Bottom of the lowest band, from local energies, in a one-dimensional lattice without a centre of inversion

A particle in the infinite continuum has H = −∇² + V, where

V = −3 C₁ + 2 C₂ − 1.5 C₃
C₁ = sin x
C₂ = cos 2x
C₃ = cos 3x

Here x is the position times the lattice's wave number b, and energies are in units of ħ²b²/2m. Bound the least energy E₀, which is measured from V's mean.

Bounds are rounded outwards (lower ones down, upper ones up). Percentages come from the printed numbers.

Term by term V ≥ −(3×1 + 2×1 + 1.5×1) = −6.5, and subdividing the cell proves V ≥ v = −5.7. To improve on E₀ ≥ −5.7, write H = (∇ + ∇S)†·(∇ + ∇S) + ε, with S real and periodic. Here ε = V + ∇²S − |∇S|² is the local energy of exp(−S). The first term is nonnegative and annihilates exp(−S), so min ε ≤ E₀ ≤ max ε (Barta).

Build S from C₁, C₂ and C₃. Each symmetrized wave C below has −∇²C = tC, so its coefficient in ∇Cᵢ·∇Cⱼ is that in CᵢCⱼ times (tᵢ + tⱼ − t)/2.

wave | t | size at most
C₁ | 1 | 1
C₂ | 4 | 1
C₃ | 9 | 1
C₄ = cos x | 1 | 1
C₅ = sin 2x | 4 | 1
C₆ = sin 3x | 9 | 1
C₇ = cos 4x | 16 | 1
C₈ = sin 4x | 16 | 1
C₉ = cos 5x | 25 | 1
C₁₀ = cos 6x | 36 | 1

C₁² = 1/2 − (1/2) C₂, so |∇C₁|² = 1/2 + (1/2) C₂
C₁C₂ = −(1/2) C₁ + (1/2) C₆, so ∇C₁·∇C₂ = −C₁ − C₆
C₁C₃ = −(1/2) C₅ + (1/2) C₈, so ∇C₁·∇C₃ = −(3/2) C₅ − (3/2) C₈
C₂² = 1/2 + (1/2) C₇, so |∇C₂|² = 2 − 2 C₇
C₂C₃ = (1/2) C₄ + (1/2) C₉, so ∇C₂·∇C₃ = 3 C₄ − 3 C₉
C₃² = 1/2 + (1/2) C₁₀, so |∇C₃|² = 9/2 − (9/2) C₁₀

For S = s₁C₁ + s₂C₂ + s₃C₃, ε has mean −0.5 s₁² − 2 s₂² − 4.5 s₃², and its terms include C₁ times −3 − s₁ + 2 s₁s₂, C₂ times 2 − 4 s₂ − 0.5 s₁² and C₃ times −1.5 − 9 s₃.

The coefficients −3, 0.5 and −1/6 would make ∇²S cancel V. Tuned for a term-by-term estimate, S = −2 C₁ gives
ε = −2 − C₁ − 1.5 C₃.
The waves add up to at most 2.500 in size, so E₀ ≥ −4.50.

Tuned for the true minimum, S = −2 C₁ − 0.07 C₂ − 0.11 C₃ gives
ε = −2.06425 − 0.72 C₁ + 0.28 C₂ − 0.51 C₃ − 0.0462 C₄ + 0.66 C₅ + 0.28 C₆ + 0.0098 C₇ + 0.66 C₈ + 0.0462 C₉ + 0.05445 C₁₀.
At x = π/2, ε ≈ −3.39, and subdivision proves −3.41 ≤ ε ≤ −0.4 everywhere.

Since min ε is concave in S, it can be maximized numerically, and then proved by subdivision. The listed waves join S in order of their terms' sizes in the last ε above. The shortfall is measured from the upper end of −3.0344887 ≤ E₀ ≤ −3.0344886, which Ritz's method and a Schur complement give in 53 fully symmetric functions (the ground state is positive, so it has that symmetry).

waves in S | rounded coefficients of C₁, C₂, C₃ | E₀ ≥ | relative shortfall | time
C₁, C₂ and C₃ | −2.0, −0.07, −0.11 | −3.38 | 11% | 10 ms
+ C₅, C₈ | −2.0, 0.07, 0.005 | −3.051 | 0.54% | 19 ms
+ C₄, C₆, C₁₀ | −2.2, −0.02, −0.06 | −3.0406 | 0.20% | 38 ms
+ C₇, C₉ | −2.3, −0.02, −0.06 | −3.03535 | 0.028% | 58 ms
+ 10 more from the previous row's ε | −2.4, −0.07, −0.09 | −3.034575 | 0.0028% | 92 ms

Second-order perturbation theory gives −3²×(1/2)/1 − 2²×(1/2)/4 − 1.5²×(1/2)/9 ≈ −5.125, which is provably too low, by about 69% of |E₀|.

Scale V by λ, and compare the first row's bound and relative shortfall with those of the Schur complement on the 7 functions of least t, which lowers λV among the rest to a floor proved afresh for each λ. Barta's bounds use the unrounded coefficients.

λ | E₀ at most | floor of λV | rounded coefficients in S | Barta | Schur
0.25 | −0.341751 | −1.43 | −0.74, 0.020, −0.038 | −0.448 (31%) | −0.341818 (0.020%)
1 | −3.0344886 | −5.7 | −2.0, −0.07, −0.11 | −3.38 (11%) | −3.050 (0.51%)
4 | −16.95 | −22.8 | −2.0, 0.35, −0.34 | −17.66 (4.2%) | −18.4 (8.6%)
16 | −78.99 | −91.2 | 1.1, 2.1, −0.84 | −79.93 (1.2%) | −98.0 (24%)

Barta's bound is the higher only at λ = 4 and 16.